A particle in a polyiamond of 44 triangles

·· ·· ▲A ·· ·· ·· ▲B ▼C ··
▼D ▲E ▼F ▲G ▼H ▲I ▼J ▲K ··
▲L ▼M ▲N ▼O ▲P ▼Q ▲R ▼S ··
·· ▲T ▼U ▲V ▼W ▲X ▼Y ▲Z ▼a
▲b ▼c ▲d ▼e ▲f ▼g ▲h ▼i ▲j
▼k ▲l ▼m ▲n ▼o ▲p ·· ·· ··
·· ▼q ·· ·· ·· ▼r ·· ·· ··

These equilateral triangles of side 1 are joined along their common edges. Bound the lowest eigenvalue λ₁ of the continuum −∇² with hard walls. Where is the particle?

Bounds are rounded outwards (lower ones down, upper ones up), and the tabulated levels μ are rounded down. Gaps come from the printed bounds.

The area is 11√3, so Faber–Krahn gives λ₁ ≥ 0.9535. Along the three lattice directions, chord lengths ℓ are at most (7, 6, 5) in e; (6, 5, 5) in f; (7, 6, 4) in V. Each chord costs at least π²/ℓ², |∇ψ|² is 2/3 of the three squared derivatives' sum, and no triangle, listed or not, has a smaller Σ1/ℓ² than the first, so λ₁ ≥ (2π²/3)(1/49 + 1/36 + 1/25) ≥ 0.5802.

Crouzeix–Raviart functions are linear on each triangle and match only at edge midpoints. Their lowest level μ obeys μu = 16u − 4s, where s sums u over the other edges of an edge's two triangles. By Collatz–Wielandt, the largest s/u for any positive u on the 53 inner edges bounds μ from below:

edge | u | s | s/u ≤
AF | 20 | 31 + 42 = 73 | 3.650
BC | 5 | 16 | 3.200
BJ | 16 | 5 + 35 + 18 = 58 | 3.625
DE | 18 | 31 + 35 = 66 | 3.667
EF | 31 | 20 + 18 + 35 + 42 = 115 | 3.710
EM | 35 | 18 + 31 + 25 + 56 = 130 | 3.715
FG | 42 | 20 + 31 + 39 + 66 = 156 | 3.715
GH | 39 | 42 + 66 + 36 = 144 | 3.693
GO | 66 | 42 + 39 + 76 + 88 = 245 | 3.713
HI | 36 | 39 + 35 + 60 = 134 | 3.723
IJ | 35 | 16 + 36 + 60 + 18 = 130 | 3.715
IQ | 60 | 36 + 35 + 85 + 67 = 223 | 3.717
JK | 18 | 16 + 35 + 16 = 67 | 3.723
KS | 16 | 18 + 40 = 58 | 3.625
LM | 25 | 35 + 56 = 91 | 3.640
MN | 56 | 35 + 25 + 76 + 72 = 208 | 3.715
NO | 76 | 66 + 56 + 72 + 88 = 282 | 3.711
NU | 72 | 56 + 76 + 51 + 83 = 266 | 3.695
OP | 88 | 66 + 76 + 85 + 99 = 326 | 3.705
PQ | 85 | 60 + 88 + 99 + 67 = 314 | 3.695
PW | 99 | 88 + 85 + 98 + 95 = 366 | 3.697
QR | 67 | 60 + 85 + 40 + 64 = 249 | 3.717
RS | 40 | 16 + 67 + 64 = 147 | 3.675
RY | 64 | 67 + 40 + 78 + 53 = 238 | 3.719
TU | 51 | 72 + 33 + 83 = 188 | 3.687
Tc | 33 | 51 + 24 + 46 = 121 | 3.667
UV | 83 | 72 + 51 + 98 + 87 = 308 | 3.711
VW | 98 | 99 + 83 + 87 + 95 = 364 | 3.715
Ve | 87 | 83 + 98 + 68 + 74 = 323 | 3.713
WX | 95 | 99 + 98 + 78 + 77 = 352 | 3.706
XY | 78 | 64 + 95 + 77 + 53 = 289 | 3.706
Xg | 77 | 95 + 78 + 67 + 46 = 286 | 3.715
YZ | 53 | 64 + 78 + 23 + 32 = 197 | 3.717
Za | 23 | 53 + 32 = 85 | 3.696
Zi | 32 | 53 + 23 + 26 + 16 = 118 | 3.688
bc | 24 | 33 + 10 + 46 = 89 | 3.709
bk | 10 | 24 + 13 = 37 | 3.700
cd | 46 | 33 + 24 + 68 + 45 = 170 | 3.696
de | 68 | 87 + 46 + 45 + 74 = 252 | 3.706
dm | 45 | 46 + 68 + 26 + 27 = 167 | 3.712
ef | 74 | 87 + 68 + 67 + 52 = 274 | 3.703
fg | 67 | 77 + 74 + 52 + 46 = 249 | 3.717
fo | 52 | 74 + 67 + 28 + 24 = 193 | 3.712
gh | 46 | 77 + 67 + 26 = 170 | 3.696
hi | 26 | 32 + 46 + 16 = 94 | 3.616
ij | 16 | 32 + 26 = 58 | 3.625
kl | 13 | 10 + 26 + 11 = 47 | 3.616
lm | 26 | 45 + 13 + 11 + 27 = 96 | 3.693
lq | 11 | 13 + 26 = 39 | 3.546
mn | 27 | 45 + 26 + 28 = 99 | 3.667
no | 28 | 52 + 27 + 24 = 103 | 3.679
op | 24 | 52 + 28 + 7 = 87 | 3.625
pr | 7 | 24 | 3.429

So μ ≥ 16 − 4×67/18 = 10/9, from HI and JK. Liu's bound 1/λ₁ ≤ 1/μ + (0.1893h)² allows for what such functions miss on triangles of side h. With h = 1 it gives λ₁ ≥ 1.068. From above, take a continuous piecewise linear ψ with these values on the lattice with h = 1/2, where dots lie on the wall:

             ·               ·   ·   ·
           ·   ·           ·   0   ·
 ·   ·   ·   2   ·   ·   ·   2   ·
   ·   1   4   6   6   6   5   3   ·
     ·   4   8  11  12  11   7   3   ·
   ·   2   7  13  16  15  12   6   ·
 ·   ·   ·  11  16  18  16  10   ·   ·   ·
       ·   8  15  18  17  13   7   2   ·
     ·   6  12  16  16  13   9   4   ·
   ·   4   9  12  13  10   7   4   1   ·
 ·   2   5   8   9   7   ·   ·   ·   ·   ·
   ·   2   4   5   4   2   ·
     ·   1   ·   ·   ·   0   ·
       ·   ·           ·   ·
         ·               ·

With Σψ² = 5578 and Σψψ′ = 15209 over neighbouring pairs, λ₁ ≤ 32(16734 − 15209)/(16734 + 15209) ≤ 1.528. On finer meshes, the same two methods give:

h | edges | μ | lower | upper | gap/upper | time
1/2 | 238 | 1.3106 | 1.295 | 1.517 | 15% | 50 ms
1/4 | 1004 | 1.36318 | 1.359 | 1.443 | 5.8% | 40 ms
1/8 | 4120 | 1.3846 | 1.383 | 1.417 | 2.4% | 0.2 s
1/16 | 16688 | 1.3934 | 1.393 | 1.407 | 1.0% | 1.5 s (also bounding λ₂ to λ₅)

Given λ₂ ≥ 2.84 from the last mesh, Lehmann–Goerisch with 4361 quartic functions narrows this to 1.399802 ≤ λ₁ ≤ 1.399863.

From the largest down, the probabilities in the best trial state, and in brackets those of the Crouzeix–Raviart eigenvector at h = 1 (both uncertified), are W 10.9% (9.7%), P 9.3% (8.4%), V 9.1% (8.2%), X 7.6% (7.2%), e 6.5% (5.9%), O 6.3% (6.1%), Q 5.7% (5.2%), U 4.8% (4.9%), N 4.1% (4.7%), Y 4.0% (4.4%), f 4.0% (4.2%), g 4.0% (4.2%) and the other 32 together 23.7% (26.9%).